Four spin-½ fermions in a double well, in one dimension

Four spin-½ fermions (ħ = m = 1) move in the continuum on the whole line, in the potential v(x) = −4.5 exp(−(x + 1.5)²) − 5 exp(−(x − 1.5)²). They have the Rydberg-dressed repulsion w(r) = 0.5/[1 + r⁶]. E is the lowest singlet, and E′ the lowest triplet.

Bounds, including those on v and orbital energies, are rounded outwards (lower ones down, upper ones up). Gaps come from the printed numbers.

Cutting the line at ±8 with Neumann conditions can only lower E, and v ≥ −0.001 outside. With one, two, three or four particles out there, their repulsion dropped and the rest bounded as below, the energy is at least −10.001 − 0.001 = −10.002, −6.844 − 2 × 0.001 = −6.846, −3.617 − 3 × 0.001 = −3.620 or −4 × 0.001 = −0.004. So a lower bound for |x| < 8 holds on the whole line, up to −10.002.

Inside the cuts, orbitals 1 to 4 have energies of at least −3.617, −3.198, −1.409, −0.945. Dropping w gives E ≥ −2 × 3.617 − 2 × 3.198 = −13.630.

A preliminary trial state gives E ≤ −12.77. Bazley's inequality w ≥ P[P(w + c)⁻¹P]⁻¹P − c holds for any projection P and shift c > 0. If P keeps the orbital products with energy under the cutoff −12.77 + 6c, all others stay at or above −12.77, and a finite matrix gives the bound. Projected singly, the pairs in the orbitals (1,1,2,2), even or odd under exchange, would trade means for harmonic means:
pair | number | ⟨w⟩ | 1/⟨1/(w + 0.15)⟩ − 0.15
(1,1) even | 1 | 0.425 | 0.361
(1,2) odd | 3 | 0.0069 − 0.0027 ≈ 0.0042 | 0.0029
(1,2) even | 1 | 0.0069 + 0.0027 ≈ 0.0096 | 0.0043
(2,2) even | 1 | 0.418 | 0.348
First order is about −13.630 + 0.425 + 3 × 0.0042 + 0.0096 + 0.418 ≈ −12.765. The cutoff −11.87 keeps one singlet and gives −12.894. The best trial state's main configurations in the first eight orbitals have these uncertified weights.
orbitals | energy | in that matrix's lowest state | in the best trial state
(1,1,2,2) | −2 × 3.617 − 2 × 3.198 = −13.630 | 1.0000 | 0.9982
all others | – | under 0.0005 | 0.0018

Rayleigh–Ritz with walls at ±8 gives upper bounds, and gaps are relative to w's effect, 0.859.
c | cutoff | Neumann states | lower | upper | gap | time
0.15 | −11.87 | 1 | −12.90 | −12.76 | 16% | 20 ms
0.3 | −10.97 | 4 | −12.844 | −12.764 | 9.3% | 30 ms
0.7 | −8.57 | 31 | −12.783 | −12.769 | 1.6% | 40 ms
1 | −6.77 | 106 | −12.7755 | −12.7708 | 0.55% | 70 ms
1.5 | −3.77 | 521 | −12.7727 | −12.7712 | 0.17% | 0.22 s
So −12.7727 ≤ E ≤ −12.7712. Removing particles in turn (the least spin is lowest, by Lieb–Mattis) leaves three particles in [−9.99976, −9.99935], costing 2.77144 to 2.77335, then two particles in [−6.84329, −6.84328], costing 3.15606 to 3.15648, then one particle in [−3.61670, −3.61669], costing 3.22658 to 3.22660.

The same method encloses the other states.
state | bound without w (inside the cuts) | main orbitals and weight | lower | upper | minus E
lowest triplet | −11.841 | (1,1,2,3), 90% | −10.9981 | −10.9951 | [1.7731, 1.7776]
lowest quintet | −9.169 | (1,2,3,4), 99% | −8.6689 | −8.6645 | [4.1023, 4.1082]
The ratio of the quintet's excitation energy to the triplet's lies in [2.3077, 2.3170].

Other repulsions give:
w | E | E′ − E
0.05/[1 + r⁶] | [−13.54291, −13.54289] | [1.79329, 1.79350]
0.125/[1 + r⁶] | [−13.41358, −13.41346] | [1.79606, 1.79728]
0.25/[1 + r⁶] | [−13.19887, −13.19845] | [1.79395, 1.79807]
0.75/[1 + r⁶] | [−12.3510, −12.3480] | [1.7120, 1.7350]